Building the Kantorovich potential of three atoms on 7 sites of a simple cubic lattice

A finite lattice model has three atoms, at most one per site. The sites are A (1,0,0), B (1,1,0), C (0,2,0), D (0,1,1), E (1,1,1), F (0,2,1), G (1,2,1). The soft-core pair energy 200/(1 + r⁶/27) is rounded to w = 193, 154, 100, 36, 22 at squared distances r² = 1, 2, 3, 5, 6. The mean occupations are ρ = A 0.1, B 0.6, C 0.3, D 0.55, E 0.65, F 0.35, G 0.45. A plan is a mixture of configurations (lists of occupied sites) with these means, and V is the least mean repulsion of any plan. No quantum state with these occupations has less.

The pair energies are
    B   C   D   E   F   G
A 193  36 100 154  22  36
B     154 154 193 100 154
C         154 100 193 154
D             193 193 154
E                 154 193
F                     193

Given any potential u on the sites, call a configuration's repulsion minus its sum of u its net energy. If c is the lowest of the 35 net energies, averaging gives V ≥ c + Σ u_i ρ_i. Start from the potential of ρ less the one unit of charge nearest the site (its own first), rounded: u = A 144, B 303, C 261, D 324, E 341, F 288, G 314. The lowest is AFG, with c = 251 − 144 − 288 − 314 = −495, so V ≥ −495 + 916.45 = 421.45.

If every lowest configuration has at most k atoms in a set S, but ρ(S) > k, raising u on S by δ gains δ(ρ(S) − k), until a fuller configuration ties. Each step scans many sets for an S with a large gain. It lists the configurations that are lowest, then one that ties with them soonest and its present net energy.
1. S = BCDEFG has ρ = 2.9 but gets 2 from AFG. BEF has 3 there, at 447 − 303 − 341 − 288 = −485, so δ = 10. Now u = (144, 313, 271, 334, 351, 298, 324), c = −515, V ≥ 430.45.
2. S = BCDEG has ρ = 2.55 but gets at most 2 from AFG, BEF. BDG has 3 there, at 462 − 313 − 334 − 324 = −509, so δ = 6. Now u = (144, 319, 277, 340, 357, 298, 330), c = −527, V ≥ 433.75.
3. S = EG has ρ = 1.1 but gets 1 from BDG, BEF, CDE. CEG has 2 there, at 447 − 277 − 357 − 330 = −517, so δ = 10. Now u = (144, 319, 277, 340, 367, 298, 340), c = −537, V ≥ 434.75.
4. S = ADEFG has ρ = 2.1 but gets 2 from BDG, BEF, CDE, CEG. ADG has 3 there, at 290 − 144 − 340 − 340 = −534, so δ = 3. Now u = (147, 319, 277, 343, 370, 301, 343), c = −543, V ≥ 435.05.

The lowest configurations can now be mixed into ρ, and such a plan attains the bound:
probability | configuration | repulsion | sum of u
0.35 | BEF | 193 + 100 + 154 = 447 | 990
0.25 | BDG | 154 + 154 + 154 = 462 | 1005
0.2 | CDE | 154 + 100 + 193 = 447 | 990
0.1 | ADG | 100 + 36 + 154 = 290 | 833
0.1 | CEG | 100 + 154 + 193 = 447 | 990
Hence V = 0.35·447 + 0.25·462 + 0.2·447 + 0.1·290 + 0.1·447 = 435.05, which is 164.02 below the mean field, Σ_{i<j} w_ij ρ_i ρ_j ≈ 599.07. Relative to that 164.02, the gap was 8.3% initially, 2.8% after step 1, 0.79% after step 2 and 0.18% after step 3.

Since c doesn't depend on ρ, the same u is a tangent bound for every other density:
charge moved | tangent bound | exact | an optimal plan
0.15 from B to C | 435.05 − 0.15·42 = 428.75 | 430.4 | 0.35 CDE + 0.2 BDG + 0.2 BEF + 0.1 AFG + 0.1 CEG + 0.05 BFG
0.2 from C to G | 435.05 + 0.2·66 = 448.25 | 453.65 | 0.35 BEF + 0.25 BDG + 0.2 DEG + 0.1 ADG + 0.1 CEG
0.3 from E to C | 435.05 − 0.3·93 = 407.15 | 427.9 | 0.3 BFG + 0.3 CDE + 0.15 BCD + 0.1 ACG + 0.05 BCE + 0.05 BDF + 0.05 BDG
0.55 from E to G | 435.05 − 0.55·27 = 420.2 | 435.65 | 0.35 BDG + 0.25 BFG + 0.2 CDG + 0.1 AFG + 0.1 CEG